Extended Bose–Hubbard model on the chain at filling 1/3

Each site of the infinite chain holds any number of bosons, n = b†b. A site has 2 neighbours.
H = −Σ_⟨ij⟩ K_ij + (3/2) Σ_⟨ij⟩ n_i n_j + Σ u_i, with K_ij = b_i†b_j + h.c. and u = 3n(n − 1).
Bound e, the lowest energy per site at mean density ⟨n⟩ = 1/3.

Bounds and percentage ranges are rounded outwards (lower ends down, upper ends up). Gaps and other percentages come from the printed numbers.

Anderson's bound writes H as a sum of overlapping cluster Hamiltonians h, each at least its lowest level. A chemical potential handles the density: replacing u by v = u + 2n shifts e by 2/3. Each h conserves N = Σ n, so small N can be diagonalized (levels at or near the minimum are rounded down, to certified floors). For the tail of large N, h is bounded by a sum of one-site floors, since ±K_ij ≤ n_i + n_j, and n_i n_j ≥ 0.
A bond has h = −K₁₂ + (3/2)n₁n₂ + ½(v₁ + v₂). On |1, 1⟩, |2, 0⟩ (symmetrized) it is [7/2, −2; −2, 5]. For N = 0…2 the lowest levels are 0, −0.00001, 2.114. For whole n the floor is 1.5n² − 1.5n ≥ 0 on each end, so h ≥ 0 for all N. So e ≥ −2/3 − 0.00001 ≥ −0.6667.

Trial states bound e from above. The best Gutzwiller product of one-site states that was found has probabilities P(0), P(1), … ≈ 0.676, 0.314, 0.010, <0.001, … with |⟨b⟩| = 0.54. From its unrounded amplitudes, on-site energy 0.05791, neighbours' interaction 0.16667 and hopping −0.58196 give e ≤ −0.3573. Products of clusters of 2 sites, holding 1/2 of the bonds, give −0.4240. Matrix-product states of bond dimension 2, 4, 8 and 12 give −0.5179, −0.5289, −0.5305 and −0.5306.

In the table, a cluster's bonds first have equal weights within a class, each with its share of its ends. Then each u, n, K_ij and n_i n_j gets its own weight. The chemical potential is optimized for every entry. Sectors up to the listed N are certified one by one, on symmetric states, which hold the lowest level by Perron–Frobenius. A star is all the bonds at one site. An asterisk means that the tail's floor is reached, so a higher N could do better. Gaps from the reweighted bounds to −0.5306 are relative to T = 0.585, the size of the hopping energy in the matrix-product state.
clusters | sites | N ≤ | states in the largest sector | e ≥ (equal) | e ≥ (reweighted) | gap | seconds
bonds | 2 | 24 | 13 | −0.6667 | −0.6667 | 23% | 0.07
stars | 3 | 4 | 9 | −0.6667 | −0.6667 | 23% | 0.05
4 consecutive sites | 4 | 5 | 28 | −0.5811 | −0.5773 | 8.0% | 0.1
5 consecutive sites | 5 | 7 | 170 | −0.5808 | −0.5622 | 5.4% | 0.4
6 consecutive sites | 6 | 10 | 1512 | −0.5892 | −0.5617 | 5.3% | 1
7 consecutive sites | 7 | 10 | 4032 | −0.5634 | −0.5484 | 3.0% | 1
8 consecutive sites | 8 | 13 | 38760 | −0.5626 | −0.5445 | 2.4% | 17
9 consecutive sites | 9 | 15 | 245322 | −0.5666 | −0.5444* | 2.4% | 300
10 consecutive sites | 10 | 13 | 248710 | −0.5548 | −0.5403* | 1.7% | 120

For the 10 consecutive sites, leaving the weights of n, of u or of the bonds unoptimized gives −0.5422, −0.5420 or −0.5505. With all weights free, also making equivalent sites agree on every P(n) up to n = 4 adds nothing visible. Thus −0.5403 ≤ e ≤ −0.5306, and the Gutzwiller bound is too high by 29% to 32% of T.

With the hopping scaled by s, using reweighted 7 consecutive sites:
s | e ≥ | Gutzwiller e ≤ | its largest |⟨b⟩|
1/4 | −0.1234 | −0.0148 | 0.49
1/2 | −0.2587 | −0.0781 | 0.51
3/4 | −0.4012 | −0.2145 | 0.53
5/4 | −0.6991 | −0.5050 | 0.55
3/2 | −0.8525 | −0.6562 | 0.55
2 | −1.1649 | −0.9660 | 0.56
As e is concave in s, the true hopping energy at s = 1 is at least (−1.1649 + 0.5306)/1 = −0.6343 and at most (−0.5306 + 0.2587)/0.5 = −0.5438.